Frustrating spins 5/2 on a tetrahedron with a dangling site

All 5 sites have spin s = 5/2. H = Σ J Sᵢ·Sⱼ over 7 bonds:
J = 2 on 4–5
J = 1 on 1–3, 2–3, 3–4
J = x on 1–2, 1–4, 2–4
As x rises from 0, bound the first point x* at which the ground state's total spin changes.

Bounds are rounded outwards (lower ones down, upper ones up), and the intercepts and slopes of the states' lines are rounded up. Percentages come from the printed bounds.

Write H = A + xB. For x ≤ 0, Lieb–Mattis applies to the sublattices {1,2,4} and {3,5}, of spins 3×5/2 = 15/2 and 2×5/2 = 5, so S = 5/2. Let E be the lowest energy with S = 5/2, and F that of the other 12 sectors. Certified diagonalization (<0.1 s) gives, at x = 0:
S | multiplets | energy ≥ | slope ⟨B⟩ ≤
1/2 | 45 | −32.031 | 4.026
3/2 | 84 | −34.464 | 10.063
5/2 | 111 | −36.913 | 17.128
7/2 | 120 | −35.209 | 15.745
9/2 | 115 | −32.570 | 14.841
11/2 | 100 | −28.807 | 14.420
The 7 sectors left out have energy ≥ −23.877.

Split B into solvable pieces, with S(…) summing spins:
  0.5 S(1,2,4)² ≥ 0.5×(1/2)×(3/2) = 0.375
Subtract the squares' s(s+1) terms, 1.5×8.75 = 13.125. So B ≥ 0.375 − 13.125 = −12.75. By Weyl, F ≥ −35.209 − 12.75x while E's state at x = 0 gives E ≤ −36.912 + 17.128x, so x* ≥ 1.703/29.878 ≥ 0.0569.

E and F are concave, so they lie above their chords and below their states' lines ⟨A⟩ + x⟨B⟩. The spin holds while one of E's lines is under F's chords, and has changed once one of F's lines is under E's chords. A coarse scan first finds the spin changed at x = 0.5, so start there.
x = 0.5: E ≥ −30.214 with line −32.251 + 4.077x, and F ≥ −30.305 (S = 1/2) with line −31.482 + 2.357x.
  −36.912 + 17.128x minus F's chord is −1.703 at 0 and 1.957 at 0.5, so x* ≥ 0.5×1.703/3.66 ≥ 0.23.
  −31.482 + 2.357x minus E's chord is 5.431 at 0 and −0.0895 at 0.5, so x* ≤ 0.5×5.431/5.5205 ≤ 0.50.
x = 0.4: E ≥ −30.915 with line −34.878 + 9.91x, and F ≥ −30.854 (S = 3/2) with line −33.635 + 6.954x.
  −36.912 + 17.128x minus F's chord is −1.703 at 0 and 0.7932 at 0.4, so x* ≥ 0.4×1.703/2.4962 ≥ 0.27.
  −31.482 + 2.357x minus E's chord is 0.3758 at 0.4 and −0.0895 at 0.5, so x* ≤ 0.4 + 0.1×0.3758/0.4653 ≤ 0.49.
x = 0.3: E ≥ −32.124 with line −36.265 + 13.808x, and F ≥ −31.632 (S = 3/2) with line −34.163 + 8.441x.
  [0, 0.3] is safe: at worst, at 0.3, −32.122 < −31.632.
  [0.3, 0.4] is safe: at worst, at 0.4, −30.914 < −30.854.
  −34.878 + 9.91x minus F's chord is −0.06 at 0.4 and 0.382 at 0.5, so x* ≥ 0.4 + 0.1×0.06/0.442 ≥ 0.413.
x = 0.45: E ≥ −30.49 with line −33.652 + 7.029x, and F ≥ −30.535 (S = 3/2) with line −33.138 + 5.789x.
  −34.878 + 9.91x minus F's chord is −0.06 at 0.4 and 0.1165 at 0.45, so x* ≥ 0.4 + 0.05×0.06/0.1765 ≥ 0.416.
  −33.138 + 5.789x minus E's chord is 0.0926 at 0.4 and −0.04295 at 0.45, so x* ≤ 0.4 + 0.05×0.0926/0.13555 ≤ 0.435.
x = 0.43: E ≥ −30.6425 with line −34.1797 + 8.2264x, and F ≥ −30.655 (S = 3/2) with line −33.3621 + 6.2958x.
  −34.1797 + 8.2264x minus F's chord is −0.03514 at 0.4 and 0.012652 at 0.43, so x* ≥ 0.4 + 0.03×0.03514/0.047792 ≥ 0.4220.
  −33.3621 + 6.2958x minus E's chord is 0.07122 at 0.4 and −0.012406 at 0.43, so x* ≤ 0.4 + 0.03×0.07122/0.083626 ≤ 0.4256.
x = 0.424: E ≥ −30.6929 with line −34.3294 + 8.5768x, and F ≥ −30.6932 (S = 3/2) with line −33.4224 + 6.437x.
  −34.3294 + 8.5768x minus F's chord is −0.04468 at 0.4 and 0.0003632 at 0.424, so x* ≥ 0.4 + 0.024×0.04468/0.0450432 ≥ 0.4238.
  −33.4224 + 6.437x minus E's chord is 0.0674 at 0.4 and −0.000212 at 0.424, so x* ≤ 0.4 + 0.024×0.0674/0.067612 ≤ 0.4240.

So 0.4238 ≤ x* ≤ 0.4240. The width is 0.047% of the lower end, and Weyl's bound reached 13% of that end. To first order in x, S = 3/2 would cross at (−34.464 + 36.913)/(17.128 − 10.063) ≈ 0.347. Classical spins start to cant near 0.333. Further diagonalization finds a ground state with S = 3/2 at x = 0.425; S = 1/2 at x = 0.5; S = 3/2 at x = 1; S = 5/2 at x = 1.5; S = 7/2 at x = 2 and 3; S = 9/2 at x = 5 and 10.